A sum of squares for spinless fermions on an open chain of seven sites

The c are fermion operators, and n = c†c. There are N particles. Enclose the lowest eigenvalue E₀ of
  (a) H = −n₁n₂ − n₂n₃ − n₃n₄ − n₄n₅ − n₅n₆ − n₆n₇ − (c†₁c₂ + c†₂c₃ + c†₃c₄ + c†₄c₅ + c†₅c₆ + c†₆c₇ + h.c.); N = 3
  (b) H = −n₁n₂ − n₂n₃ − n₃n₄ − n₄n₅ − n₅n₆ − n₆n₇ − (2c†₁c₂ + 2c†₂c₃ + 2c†₃c₄ + 2c†₄c₅ + 2c†₅c₆ + 2c†₆c₇ + h.c.); N = 2

Bounds are rounded outwards (lower ones down, upper ones up). Unless stated otherwise, percentages come from the rounded numbers as printed.

(a) The aim is to write the energy as a constant plus squares A†A, whose means cannot be negative. H is unchanged by complex conjugation and the site permutation (1 7)(2 6)(3 5). Average the ground state over the group that these generate, and write ≃ between operators that then have equal means. Then H ≃ −4c†₁c₂ − 4c†₂c₃ − 4c†₃c₄ − 2n₁n₂ − 2n₂n₃ − 2n₃n₄. Take
  A₁ = 5n₃ − 5c†₃c₂ − 3n₂n₃ + 2n₃n₄
    A₁†A₁ = 25n₂ + 25n₃ − 46n₂n₃ + 24n₃n₄ − 12n₂n₃n₄ − (25c†₂c₃ + 10n₄c†₂c₃ + h.c.) ≃ 25n₂ + 25n₃ − 50c†₂c₃ − 46n₂n₃ + 24n₃n₄ − 20n₄c†₂c₃ − 12n₂n₃n₄
  A₂ = 7n₄ − 5n₅ − 2n₆ − 6c†₄c₅ + 6c†₅c₄ (a G condition, as squares of one-body operators are called)
    A₂†A₂ = 85n₄ + 61n₅ + 4n₆ − 142n₄n₅ − 28n₄n₆ + 20n₅n₆ − (72c†₄c₅ + h.c.) ≃ 4n₂ + 61n₃ + 85n₄ − 144c†₃c₄ + 20n₂n₃ − 28n₂n₄ − 142n₃n₄
  A₃ = 2n₆ − 6n₇ − 3c†₆c₇ + 5c†₇c₆ (a G condition)
    A₃†A₃ = 29n₆ + 45n₇ − 58n₆n₇ − (36c†₆c₇ + h.c.) ≃ 45n₁ + 29n₂ − 72c†₁c₂ − 58n₁n₂
  A₄ = c†₂c†₄ + c†₃c†₄ (a Q condition, as squares of pairs c†c† are called)
    A₄†A₄ = 2 − n₂ − n₃ − 2n₄ + n₂n₄ + n₃n₄ − (c†₂c₃ − n₄c†₂c₃ + h.c.) ≃ 2 − n₂ − n₃ − 2n₄ − 2c†₂c₃ + n₂n₄ + n₃n₄ + 2n₄c†₂c₃
  (Σn − 3) ≃ −3 + 2n₁ + 2n₂ + 2n₃ + n₄, whose mean is 0
Let W = 4A₁†A₁ + 2A₂†A₂ + 4A₃†A₃ + 40A₄†A₄ − 91(Σn − 3), and compare it with the energy term by term:
operator | coefficient in W | in 72H
c†₁c₂ | 4·(−72) = −288 | −288
c†₂c₃ | 4·(−50) + 40·(−2) = −280 | −288
c†₃c₄ | 2·(−144) = −288 | −288
n₁n₂ | 4·(−58) = −232 | −144
n₂n₃ | 4·(−46) + 2·20 = −144 | −144
n₃n₄ | 4·24 + 2·(−142) + 40 = −148 | −144
n₃ | 4·25 + 2·61 + 40·(−1) − 91·2 = 0 | 0
n₂ | 4·25 + 2·4 + 4·29 + 40·(−1) − 91·2 = 2 | 0
n₄c†₂c₃ | 4·(−20) + 40·2 = 0 | 0
n₂n₃n₄ | 4·(−12) = −48 | 0
n₄ | 2·85 + 40·(−2) − 91 = −1 | 0
n₂n₄ | 2·(−28) + 40 = −16 | 0
n₁ | 4·45 − 91·2 = −2 | 0
1 | 40·2 − 91·(−3) = 353 | 0
So 72H ≃ W − 353 + 2n₁ − 2n₂ + n₄ − 8c†₂c₃ + 88n₁n₂ + 16n₂n₄ + 4n₃n₄ + 48n₂n₃n₄. As ⟨W⟩ ≥ 0 and products of n's have means in [0, 1] and the other terms in [−½, ½], E₀ ≥ (−353 − 2 − 4)/72 = −359/72 ≥ −4.9862.

For an upper bound, take the product (unnormalized; a ket lists its sites' occupations, and its own creation operators stand in the order of those sites):
  2|100⟩ + 3|010⟩ + 3|001⟩ on sites 1, 2 and 3, with ⟨c†₁c₂⟩ = 3/11, ⟨c†₂c₃⟩ = ⟨n₃⟩ = 9/22, ⟨n₁n₂⟩ = ⟨n₂n₃⟩ = 0
  2|1100⟩ + 3|1010⟩ + 2|1001⟩ + 3|0110⟩ + 2|0101⟩ + |0011⟩ on sites 4, 5, 6 and 7, with ⟨c†₄c₅⟩ = 13/31, ⟨c†₅c₆⟩ = 8/31, ⟨c†₆c₇⟩ = 12/31, ⟨n₄⟩ = 17/31, ⟨n₄n₅⟩ = 4/31, ⟨n₅n₆⟩ = 9/31, ⟨n₆n₇⟩ = 1/31
The blocks are created one after another. Between two of them, hopping has mean 0, and densities are independent. This gives −2·(3/11) − 2·(9/22) − 2·(13/31) − 2·(8/31) − 2·(12/31) = −1191/341 from the hopping and −(9/22)·(17/31) − 4/31 − 9/31 − 1/31 = −461/682 from the interaction. So ⟨H⟩ = −2843/682 ≤ −4.1686.

Hence −4.9862 ≤ E₀ ≤ −4.1686, a gap of 23% of the energy that the trial state gains by hopping (3.493). Numerically (uncertified) E₀ ≈ −4.5786, so the upper bound has 50% of the slack. Of the unrounded lower bound's slack in the ground state, in shares rounded to add up, the squares in turn hold 21%, 16%, 10%, 16%, and the leftover terms 37%.

(b) Average as before. Then H ≃ −8c†₁c₂ − 8c†₂c₃ − 8c†₃c₄ − 2n₁n₂ − 2n₂n₃ − 2n₃n₄. Take
  A₁ = c₃ − 2c₄ + c₅ − n₂c₃ + 2n₃c₄
    A₁†A₁ = n₃ + 4n₄ + n₅ − n₂n₃ − 4n₃n₄ − (2c†₃c₄ − c†₃c₅ + 2c†₄c₅ − 2n₂c†₃c₄ + n₂c†₃c₅ − 2n₃c†₄c₅ + h.c.) ≃ 2n₃ + 4n₄ − 8c†₃c₄ + 2c†₃c₅ − n₂n₃ − 4n₃n₄ + 4n₂c†₃c₄ − 2n₂c†₃c₅ + 4n₃c†₄c₅
  A₂ = 3c†₃ + 4c†₄ + 6c†₅ − 6n₆c†₅
    A₂†A₂ = 61 − 9n₃ − 16n₄ − 36n₅ − 36n₆ + 36n₅n₆ − (12c†₃c₄ + 18c†₃c₅ + 24c†₄c₅ − 18n₆c†₃c₅ − 24n₆c†₄c₅ + h.c.) ≃ 61 − 36n₂ − 45n₃ − 16n₄ − 72c†₃c₄ − 36c†₃c₅ + 36n₂n₃ + 48n₂c†₃c₄ + 36n₂c†₃c₅
  A₃ = 3n₄ − 3n₅ − 3c†₄c₅ + 3c†₅c₄ + 3n₃n₄ − 5n₅n₆
    A₃†A₃ = 18n₄ + 18n₅ + 27n₃n₄ − 36n₄n₅ + 55n₅n₆ − 18n₃n₄n₅ − 30n₄n₅n₆ − 30n₃n₄n₅n₆ − (18c†₄c₅ + 9n₃c†₄c₅ + 15n₆c†₄c₅ + h.c.) ≃ 18n₃ + 18n₄ − 36c†₃c₄ + 55n₂n₃ − 9n₃n₄ − 30n₂c†₃c₄ − 18n₃c†₄c₅ − 30n₂n₃n₄ − 18n₃n₄n₅ − 30n₂n₃n₄n₅
  A₄ = 8n₂ − 8n₃ − 8c†₂c₃ + 7c†₃c₂ (a G condition)
    A₄†A₄ = 113n₂ + 128n₃ − 241n₂n₃ − (120c†₂c₃ + h.c.) ≃ 113n₂ + 128n₃ − 240c†₂c₃ − 241n₂n₃
  A₅ = 10n₇ − 7c†₇c₆ (a G condition)
    A₅†A₅ = 49n₆ + 100n₇ − 49n₆n₇ − (70c†₆c₇ + h.c.) ≃ 100n₁ + 49n₂ − 140c†₁c₂ − 49n₁n₂
  (Σn − 2) ≃ −2 + 2n₁ + 2n₂ + 2n₃ + n₄, whose mean is 0
Let W = 36A₁†A₁ + 2A₂†A₂ + 8A₃†A₃ + 3A₄†A₄ + 5A₅†A₅ − 256(Σn − 2):
operator | in W | in 90H
c†₁c₂ | 5·(−140) = −700 | −720
c†₂c₃ | 3·(−240) = −720 | −720
c†₃c₄ | 36·(−8) + 2·(−72) + 8·(−36) = −720 | −720
n₁n₂ | 5·(−49) = −245 | −180
n₂n₃ | 36·(−1) + 2·36 + 8·55 + 3·(−241) = −247 | −180
n₃n₄ | 36·(−4) + 8·(−9) = −216 | −180
n₃ | 36·2 + 2·(−45) + 8·18 + 3·128 − 256·2 = −2 | 0
c†₃c₅ | 36·2 + 2·(−36) = 0 | 0
n₂c†₃c₅ | 36·(−2) + 2·36 = 0 | 0
n₃c†₄c₅ | 36·4 + 8·(−18) = 0 | 0
n₂c†₃c₄ | 36·4 + 2·48 + 8·(−30) = 0 | 0
n₄ | 36·4 + 2·(−16) + 8·18 − 256 = 0 | 0
n₂ | 2·(−36) + 3·113 + 5·49 − 256·2 = 0 | 0
n₂n₃n₄ | 8·(−30) = −240 | 0
n₃n₄n₅ | 8·(−18) = −144 | 0
n₂n₃n₄n₅ | 8·(−30) = −240 | 0
n₁ | 5·100 − 256·2 = −12 | 0
1 | 2·61 − 256·(−2) = 634 | 0
So 90H ≃ W − 634 + 12n₁ + 2n₃ − 20c†₁c₂ + 65n₁n₂ + 67n₂n₃ + 36n₃n₄ + 240n₂n₃n₄ + 144n₃n₄n₅ + 240n₂n₃n₄n₅. Thus E₀ ≥ (−634 − 10)/90 = −322/45 ≥ −7.1556.

For an upper bound, fill the orthogonal orbitals (−1, −1, 0, 2, 3, 3, 2) and (2, 3, 3, 2, 1, 0, −1). Then γᵢⱼ = ⟨c†ᵢcⱼ⟩ is the sum of vᵢvⱼ/|v|² over the orbitals v, so γ₁₁ = γ₇₇ = 5/28, γ₂₂ = γ₅₅ = 5/14, γ₃₃ = γ₆₆ = γ₂₃ = γ₅₆ = 9/28, γ₄₄ = γ₄₅ = 2/7, γ₁₂ = 1/4, γ₃₄ = γ₆₇ = 3/14. By Wick's theorem, ⟨nᵢnⱼ⟩ = γᵢᵢγⱼⱼ − γᵢⱼ², so ⟨n₁n₂⟩ = 1/784, ⟨n₂n₃⟩ = ⟨n₅n₆⟩ = ⟨n₆n₇⟩ = 9/784, ⟨n₃n₄⟩ = 9/196, ⟨n₄n₅⟩ = 1/49. This gives −4·(1/4) − 8·(9/28) − 8·(3/14) − 4·(2/7) = −45/7 from the hopping and −1/784 − 3·(9/784) − 9/196 − 1/49 = −5/49 from the interaction. So ⟨H⟩ = −320/49 ≤ −6.5306.

Hence −7.1556 ≤ E₀ ≤ −6.5306, a gap of 9.7% of the energy that the trial state gains by hopping (6.429). Numerically E₀ ≈ −6.6288, so the lower bound has 84% of the slack. The squares hold 12%, 43%, 12%, 7%, 3%, and the leftover terms 23%.